Lowest energy at 10 flux quanta per cell in a hexagonal lattice with plane group p3

A spinless charge in the infinite plane has H = (−i∇ − A)² + V, with

V = 0.2 C₁ + 0.1 C₂
C₁ = sin(2x − y) − sin(x − 2y) − sin(x + y)
C₂ = sin(3x − y) − sin(2x − 3y) − sin(x + 2y)

The coordinates are the phases bᵢ·r of the cell's reciprocal basis, so ∇² = ∂x² + ∂x∂y + ∂y², with energies in units of ħ²b₁²/2m. Reciprocal vectors G = (h, j) have integer entries, and |G|² = h² + hj + j². Lengths are in units of 1/b₁. The field B = curl A is uniform, and B times the cell's area is 2π × 10. Bound the bottom E₀ of the spectrum.

Bounds are rounded outwards (lower ones down, upper ones up) unless marked ≈, and the factors exp(−X/2) and √(1 − exp(−X)) below are rounded up. Percentages come from the printed numbers.

The cell's area is 4π²/√0.75, so B ≈ 1.378322, and without V the Landau levels are (2n + 1)B. Term by term V ≥ −(0.2×3 + 0.1×3) = −0.9, and subdividing the cell proves V ≥ v = −0.622. Hence E₀ ≥ B + v ≥ 0.756. By the diamagnetic inequality, E₀ is also at least its value with no field, which plane waves put above −0.023. To mix the two, let K = (−i∇ − A)² ≥ B and write H = 0.9K + (0.1K + V). The bracket is at least the bottom of −0.1∇² + V, which plane waves put above −0.203. So E₀ ≥ 0.9B − 0.203 ≥ 1.037, better than either.

Let P project on the lowest Landau level. It turns a wave exp(iG·r) into exp(−X/2) times a unitary, with X = |G|²/2B. These are the waves of V and V²:

wave | G² | sum of coefficients' sizes ≤ | X | exp(−X/2) ≤
C₁ | 3 | 3 | 1.088 | 0.581
C₂ | 7 | 3 | 2.54 | 0.281
C₃ = cos x + cos y + cos(x − y) | 1 | 3 | 0.363 | 0.835
C₄ = cos(2x − y) + cos(x − 2y) + cos(x + y) | 3 | 3 | 1.088 | 0.581
C₅ = cos 2x + cos 2y + cos(2x − 2y) | 4 | 3 | 1.45 | 0.485
C₆ = cos(3x − y) + cos(2x − 3y) + cos(x + 2y) | 7 | 3 | 2.54 | 0.281
C₇ = cos(3x − 2y) + cos(2x + y) + cos(x − 3y) | 7 | 3 | 2.54 | 0.281
C₈ = cos 3x + cos 3y + cos(3x − 3y) | 9 | 3 | 3.26 | 0.196
C₉ = cos(4x − 2y) + cos(2x − 4y) + cos(2x + 2y) | 12 | 3 | 4.35 | 0.114
C₁₀ = cos(4x − 3y) + cos(3x + y) + cos(x − 4y) | 13 | 3 | 4.72 | 0.095
C₁₁ = cos 4x + cos 4y + cos(4x − 4y) | 16 | 3 | 5.804 | 0.055
C₁₂ = cos(5x − 2y) + cos(3x − 5y) + cos(2x + 3y) | 19 | 3 | 6.89 | 0.032
C₁₃ = cos(5x − 4y) + cos(4x + y) + cos(x − 5y) | 21 | 3 | 7.62 | 0.023
C₁₄ = cos(6x − 2y) + cos(4x − 6y) + cos(2x + 4y) | 28 | 3 | 10.2 | 0.007

So ‖PVP‖ ≤ 0.6×0.581 + 0.3×0.281 = 0.4329. Each wave leaks out of the level with amplitude √(1 − exp(−X)), so the squared coupling to higher levels is at most (0.6×0.815 + 0.3×0.96)² ≤ 0.604. It's also at most ‖PV²P‖, and
V² = 0.075 + 0.02 C₃ − 0.04 C₄ − 0.02 C₅ − 0.01 C₆ − 0.02 C₇ + 0.04 C₈ − 0.02 C₉ + 0.02 C₁₀ + 0.02 C₁₁ − 0.02 C₁₂ + 0.01 C₁₃ − 0.005 C₁₄
makes that at most 0.075 + 0.06×0.835 + 0.12×0.581 + 0.06×0.485 + 0.03×0.281 + 0.06×0.281 + 0.12×0.196 + 0.06×0.114 + 0.06×0.095 + 0.06×0.055 + 0.06×0.032 + 0.03×0.023 + 0.015×0.007 ≤ 0.292. The two blocks of H are at least B − 0.4329 ≥ 0.9454 and 3B + v ≥ 3.5129. The 2×2 matrix with that diagonal and squared coupling 0.292 gives E₀ ≥ 0.836, which is no improvement. From above, the level's Gaussian state damps each wave by exp(−X). Centred at (0, 2/3)π, where C₁ ≈ −2.60 and C₂ ≈ 0, it gives E₀ ≤ 1.204.

The unitaries for (1, 0) and (0, 1) commute up to exp(±2πi × 1/10), so they reduce to 10×10 clock and shift matrices, times phases exp(iθ₁) and exp(iθ₂). Now let P keep N levels. At each θ, Ritz's method gives an upper bound. Any E < (2N + 1)B + v is a lower one if no eigenvalue falls below it on subtracting [PV²P − (PVP)²]/[(2N + 1)B + v − E] (Schur). The best state's energy is stationary in θ, so a grid of half-spacing δ misses it by at most ½Σ|V(G)|(|h| + |j|)²δ² ≈ 4.70δ², an allowance that the lower bounds include.

N | (2N + 1)B + v | E₀ ≥ | E₀ ≤ | width/(B − E₀) | allowance for θ | time
1 | 3.51 | 1.154 | 1.182 | 13% | 0.00016 | 2.4 s
2 | 6.27 | 1.1648 | 1.1711 | 3.0% | 0.00016 | 2.7 s
4 | 11.78 | 1.16641 | 1.16708 | 0.32% | 0.00016 | 6.5 s
8 | 22.81 | 1.16650 | 1.16667 | 0.080% | 0.00016 | 14 s

So 1.16650 ≤ E₀ ≤ 1.16667, and the lattice lowers the energy by between 0.21165 and 0.21183. The lowest level's upper bound alone finds 93% of the proved 0.21165. At other fields:

flux quanta | B | E₀ | B − E₀
0 | 0 | [−0.023, −0.022] | [0.022, 0.023]
5 | 0.6892 | [0.560, 0.562] | [0.127, 0.130]
10 | 1.378322 | [1.16650, 1.16667] | [0.21165, 0.21183]
20 | 2.7566 | [2.425, 2.426] | [0.330, 0.332]